Ising model on the centred square lattice, with J₁, J₂′ and J₃′

The infinite centred square lattice consists of the integer points (x, y), of type A where x + y is even and B where it is odd, with metric R² = x² + y². Each site has a spin σ = ±1, and H = Σ J σᵢσⱼ, counting each pair once, with couplings labelled by symmetry class.

class | R² | example | pairs per site
1 | 1 | (0,0) to (1,0), A–B | 2
2′ | 2 | (1,0) to (0,1), B–B | 1
3′ | 4 | (−1,0) to (1,0), B–B | 1

Bound the ground-state energy per site, E₀, for (J₁, J₂′, J₃′) = (−3, 2, 2), (3, 3, 2), (6, 5, 7), (3, 1, 1) and (−3, −1, 1).

With spatial averages C = ⟨σᵢσⱼ⟩, the energy per site is E = 2J₁C₁ + J₂′C₂′ + J₃′C₃′. An inequality that holds in every state of a small cluster can be averaged over all the cluster's symmetry images. That makes it a linear constraint on these moments in any configuration, periodic or not. Below, a, b, c, … are the values on a cluster's sites, in order, and brackets give the classes of their pairs. Each step adds a constraint that the last optimum violates, and minimizes E again. The steps were picked from a wider search, with the final certificate known.

For (−3, 2, 2), E = −6C₁ + 2C₂′ + 2C₃′. Term by term, E ≥ −10 at the moments (C₁, C₂′, C₃′) = (1, −1, −1).
On the straight row a (−1,0), b (0,0), c (1,0) [ab, bc in class 1; ac in 3′], ⟨(a−b+c)²⟩ = 3 − 4C₁ + 2C₃′ ≥ 1, as the sum is odd, so L₁ = 1 − 2C₁ + C₃′ ≥ 0. It was −2 at the last optimum; now linear programming gives E ≥ −6 at (1, −1, 1).
On the right triangle a (0,0), b (1,0), c (0,1) [ab, ac in 1; bc in 2′], (b+c−a)² ≥ 1 gives L₂ = 1 − 2C₁ + C₂′ ≥ 0. It was −2; now E ≥ −4 at (0, −1, −1).
On (−1,0), (1,0), (0,1) [ac, bc in 2′; ab in 3′], (a+b+c)² ≥ 1 gives L₃ = 1 + 2C₂′ + C₃′ ≥ 0. It was −2; now E ≥ −10/3 at (1/3, −1/3, −1/3).
On the centred square a (0,−1), b (−1,0), c (0,0), d (1,0), e (0,1) [ac, bc, cd, ce in 1; ab, ad, be, de in 2′; ae, bd in 3′], ⟨(a+b−c+d+e)²⟩ = 5 − 8C₁ + 8C₂′ + 4C₃′ ≥ 1, so L₄ = 1 − 2C₁ + 2C₂′ + C₃′ ≥ 0. It was −2/3; now E ≥ −3 at (1/2, 0, 0).
The certificate is E + 3 = (3/2)L₁ + L₂ + (1/2)L₄, in which no term is negative. From above, a search of periodic cells suggests σ = +1 only at (1,0), with periods (2,2), (2,−2) (8-site 2×2 cell). Per cell 4 of 16, 4 of 8 and 4 of 8 pairs are antiparallel, which matches the optimum, so E₀ = −3.
Relative to the ordering energy (a uniformly random configuration’s energy minus this one’s), 3, the gap went 233%, 100%, 33%, 11%, 0, and dropping one constraint reopens it to 100% (L₁), 33% (L₂) or 11% (L₄). For general couplings the multipliers are (J₃′ − J₁ − J₂′)/2 on L₁, −J₁ − J₃′ on L₂ and (J₁ + J₂′ + J₃′)/2 on L₄. Varying J₂′ alone, the proof holds for 1 ≤ J₂′ ≤ 5. Below 1 the structure is beaten by σ = +1 everywhere, with moments (1, 1, 1).

For (3, 3, 2), E = 6C₁ + 3C₂′ + 2C₃′. With L₁ to L₄, E ≥ −8 at (−1, 0, −1).
On the sites of L₂, (a+b+c)² ≥ 1 gives L₅ = 1 + 2C₁ + C₂′ ≥ 0. It was −1; now E ≥ −5 at (−1, 1, −1).
On the sites of L₁, (a+b+c)² ≥ 1 gives L₆ = 1 + 2C₁ + C₃′ ≥ 0. It was −2; now E ≥ −11/3 at (−1/3, −1/3, −1/3).
On the sites of L₄, ⟨(a+b+c+d+e)²⟩ = 5 + 8C₁ + 8C₂′ + 4C₃′ ≥ 1, so L₇ = 1 + 2C₁ + 2C₂′ + C₃′ ≥ 0. It was −2/3; now E ≥ −3 at (−1/2, 0, 0).
The certificate is E + 3 = L₅ + L₆ + L₇. Take σ = −1 only at (1,0), (1,2), (0,3), with periods (2,2), (2,−2) (8-site 2×2 cell). Per cell 12 of 16, 4 of 8 and 4 of 8 pairs are antiparallel, which matches the optimum, so E₀ = −3.
Relative to the ordering energy, 3, the gap went 167%, 67%, 22%, 0, and dropping one constraint reopens it to 33% (L₅), 67% (L₆) or 22% (L₇). As C₂′ = −(1/2)L₆ + (1/2)L₇, any configuration within ε of E₀ has −(1/2)ε ≤ C₂′ ≤ (1/2)ε.

For (6, 5, 7), E = 12C₁ + 5C₂′ + 7C₃′. With L₁ to L₇, E ≥ −7 at (0, 0, −1).
The certificate is E + 7 = (7/2)L₆ + (5/2)L₇ + (1 + C₃′). Take σ = −1 only where x − y ≡ 0, 1 mod 4 (4-site cell). Per cell 4 of 8, 2 of 4 and 4 of 4 pairs are antiparallel, which matches the optimum, so E₀ = −7.
Relative to the ordering energy, 7, dropping one constraint reopens the gap to 100% (L₆) or 14% (L₇). In this structure (0,0) and (0,2) and their periodic copies can each change at no cost, and no two share a term, so the residual entropy is at least (1/2) ln 2 per site.

For (3, 1, 1), E = 6C₁ + C₂′ + C₃′. With L₁ to L₇, E ≥ −4 at (−1, 1, 1).
The certificate is E + 4 = L₅ + L₆ + 2(1 + C₁). Take σ = −1 on type A and σ = +1 on type B. Per cell 4 of 4, 0 of 2 and 0 of 2 pairs are antiparallel, which matches the optimum, so E₀ = −4.
Relative to the ordering energy, 4, dropping one constraint reopens the gap to 25% (L₅) or 50% (L₆). For general couplings the multipliers are J₂′ on L₅, J₃′ on L₆ and 2J₁ − 2J₂′ − 2J₃′ on (1 + C₁). Varying J₃′ alone, the proof holds for 0 ≤ J₃′ ≤ 2. Above 2 the structure is beaten by σ = −1 only at (1,0), (1,2), (0,3), with periods (2,2), (2,−2) (8-site 2×2 cell), with moments (−1/2, 0, 0).

For (−3, −1, 1), E = −6C₁ − C₂′ + C₃′. With L₁ to L₇, E ≥ −6 at (1, 1, 1).
The certificate is E + 6 = L₁ + 4(1 − C₁) + (1 − C₂′). Take σ = +1 everywhere. Per cell 0 of 4, 0 of 2 and 0 of 2 pairs are antiparallel, which matches the optimum, so E₀ = −6.
Relative to the ordering energy, 6, dropping one constraint reopens the gap to 33% (L₁). For general couplings the multipliers are J₃′ on L₁, −2J₁ − 2J₃′ on (1 − C₁) and −J₂′ on (1 − C₂′). Varying J₂′ alone, the proof holds for J₂′ ≤ 0.

The searches whose results were kept took 0.01 s, with candidate clusters and inequalities already listed.